The 3dπ level of ClNa²⁷⁺ at R = 0.5 bohr

An electron in ℝ³ has H = −½Δ − 17/r_A − 11/r_B in atomic units, with A and B fixed 0.5 apart. In ξ = (r_A+r_B)/0.5 and η = (r_B−r_A)/0.5, 3dπ has axial angular momentum m = 1, no node in ξ and one node in η. We enclose the 3dπ eigenvalue E.

Bounds are rounded outwards (lower ones down, upper ones up). Gaps and percentages come from the printed numbers, unless stated otherwise.

At R = 0 the level is the 3d state of charge 28, at −392/9. 2pπ and 3dπ never cross, so at large R they end at −289/8 (n = 2 on A) and −289/18 (n = 3 on A), 3dπ with parabolic numbers n₁ = 0, n₂ = 1.

With E = −8p², 2r_Ar_B(H−E) splits into
X = −∂(ξ²−1)∂ + 1/(ξ²−1) + p²(ξ²−1) − 14ξ on ξ > 1 and Y = −∂(1−η²)∂ + 1/(1−η²) + p²(1−η²) − 3η on |η| < 1.
Let α be X's lowest eigenvalue, and β Y's second. Both grow with p, and they cancel at the p of 3dπ. So any p and λ with α ≥ λ ≥ −β prove E ≥ −8p², and the reverse inequalities prove the reverse.

For a lower bound take p = 2.31 and λ = −9.28, and put ν = 14/2p = 100/33 and x = 4.62(ξ−1). Expand in Laguerre functions, f = √x e^(−x/2) Σ cₖLₖ⁽¹⁾(x), whose squared norms go as the binomials C(k+1,1). X is the diagonal 9.24(k+1) − ν(ν−1) − 14, plus D†D with D = x d/dx + x/2 − 67/33, minus 2.31/(x+9.24). D†D is a sum of squares that link neighbouring k. The last term is −1/4 plus more squares, since f²x/(x+9.24) is the minimum of (f−d)² + xd²/9.24 over a second series d with coefficients dₖ. Dropping the squares that reach k ≥ 2 can only lower X + 9.28. It leaves a diagonal tail ≥ 16.5 and this form, exact in the proof and rounded here:
−1.882c₀² + 14.72c₁² + (1.530c₀ + 2c₁)² + 0.25(c₀ − d₀)² + 0.5(c₁ − d₁)² + 0.05411(d₀ − d₁)².
Gaussian elimination, here and below on the exact form, gives the pivots 0.304 (d₀), 0.504 (c₀), 0.541 (d₁), 0.527 (c₁). Each negative one counts an eigenvalue under λ, and with no negative pivot, α ≥ −9.28.

On series Σ (2l+1)uₗPₗ⁽¹⁾(η) of associated Legendre functions, Y − 9.28 has the form Σ C(l+1,2)[(2l+1)(l²+l−12.28)uₗ² + 3(l+2)(uₗ−uₗ₊₁)² + 5.3361(l+2)(l+3)(uₗ−uₗ₊₂)²/(2l+3)]. Dropping the squares that reach l ≥ 6 leaves a tail ≥ 29.72 and this symmetric 5×5 band matrix:
l | diagonal | to l+1 | to l+2 | pivot
1 | −9.033 | −9 | −12.81 | −9.03
2 | −3.462 | −36 | −45.74 | 5.50
3 | 233.8 | −90 | −106.7 | 154
4 | 1011 | −180 | – | 109
5 | 3211 | – | – | 1841
With one negative pivot, β ≥ 9.28 and E ≥ −8(2.31)² ≥ −42.69.

For an upper bound keep every square, but set the coefficients with k ≥ 2 or l ≥ 6 to zero, which can only raise α and β. At p = 2.3, λ = −9.3 and ν = 70/23, X + 9.3 gives
−1.969c₀² + 14.46c₁² + (1.543c₀ + 2c₁)² + 2(0.5435c₁)² + 0.25(c₀ − d₀)² + 0.5(c₁ − d₁)² + 0.05435(d₀ − d₁)² + 0.1630d₁²,
which is about −1.0 at (d₀, c₀, d₁, c₁) = (5, 6, 0, −1), so α < −9.3. Y − 9.3 gives Σ C(l+1,2)[(2l+1)(l²+l−12.3)uₗ² + 3(l+2)(uₗ−uₗ₊₁)² + 5.29(l+2)(l+3)(uₗ−uₗ₊₂)²/(2l+3)]:
l | diagonal | to l+1 | to l+2 | pivot
1 | −9.204 | −9 | −12.70 | −9.20
2 | −4.157 | −36 | −45.34 | 4.64
3 | 231.9 | −90 | −105.8 | 130
4 | 1210 | −180 | – | −24.1
5 | 3863 | – | – | 11878
With 2 negative pivots, β < 9.3 and E < −42.32.

Keeping N Laguerre and L Legendre terms, and tuning p, gives these bounds on E. The spreads are the distances between the two bounds on α, and on β, at the true p.
N | L | α spread | β spread | lower | upper | gap/(−E) | time
0 | 0 | – | – | −91.0 | none | – | 5 ms
2 | 3 | 0.01 | 2 | −49.9 | −41.9 | 19% | 9 ms
2 | 5 | 0.01 | 0.03 | −42.61 | −42.45 | 0.38% | 6 ms
3 | 7 | 4×10⁻⁵ | 4×10⁻⁵ | −42.46754 | −42.46726 | 0.00066% | 7 ms
4 | 9 | 6×10⁻⁷ | 2×10⁻⁸ | −42.4673093 | −42.4673070 | 5.4×10⁻⁶% | 8 ms
The first row, with no squares, solves 4p + 7/p − 49/p² = 11.25. With long cuts but one whole group of squares omitted, the bound is −61.6 without p²(1−η²) (45% too low), −56.4 without 3(1−η) (33% too low), −48.1 without D†D (13% too low) and −42.66 without the differences of the dₖ (0.45% too low).

Uncertified, the eigenfunctions of X and Y for 3dπ have ⟨ξ⟩ = 1.589, ⟨ξ²⟩ = 2.683, ⟨η⟩ = −0.192 and ⟨η²⟩ = 0.396. So ⟨1/r_A⟩ = 4(1.589 − 0.192)/(2.683 − 0.396) = 2.44, ⟨1/r_B⟩ = 4(1.589 + 0.192)/(2.683 − 0.396) = 3.11. Their unrounded values give ⟨−½Δ⟩ = 33.3 and, by the virial theorem, dE/dR = 18.

Going through the components of 3d, cuts that reach a gap of 0.01% before rounding give:
level | ξ, η nodes | p | N | L | E
3dσ | 0, 2 | 2.8 | 3 | 8 | [−61.522, −61.519]
3dπ | 0, 1 | 2.3 | 3 | 6 | [−42.470, −42.467]
3dδ | 0, 0 | 2.0 | 3 | 5 | [−33.524, −33.522]
This proves 3dσ < 3dπ < 3dδ.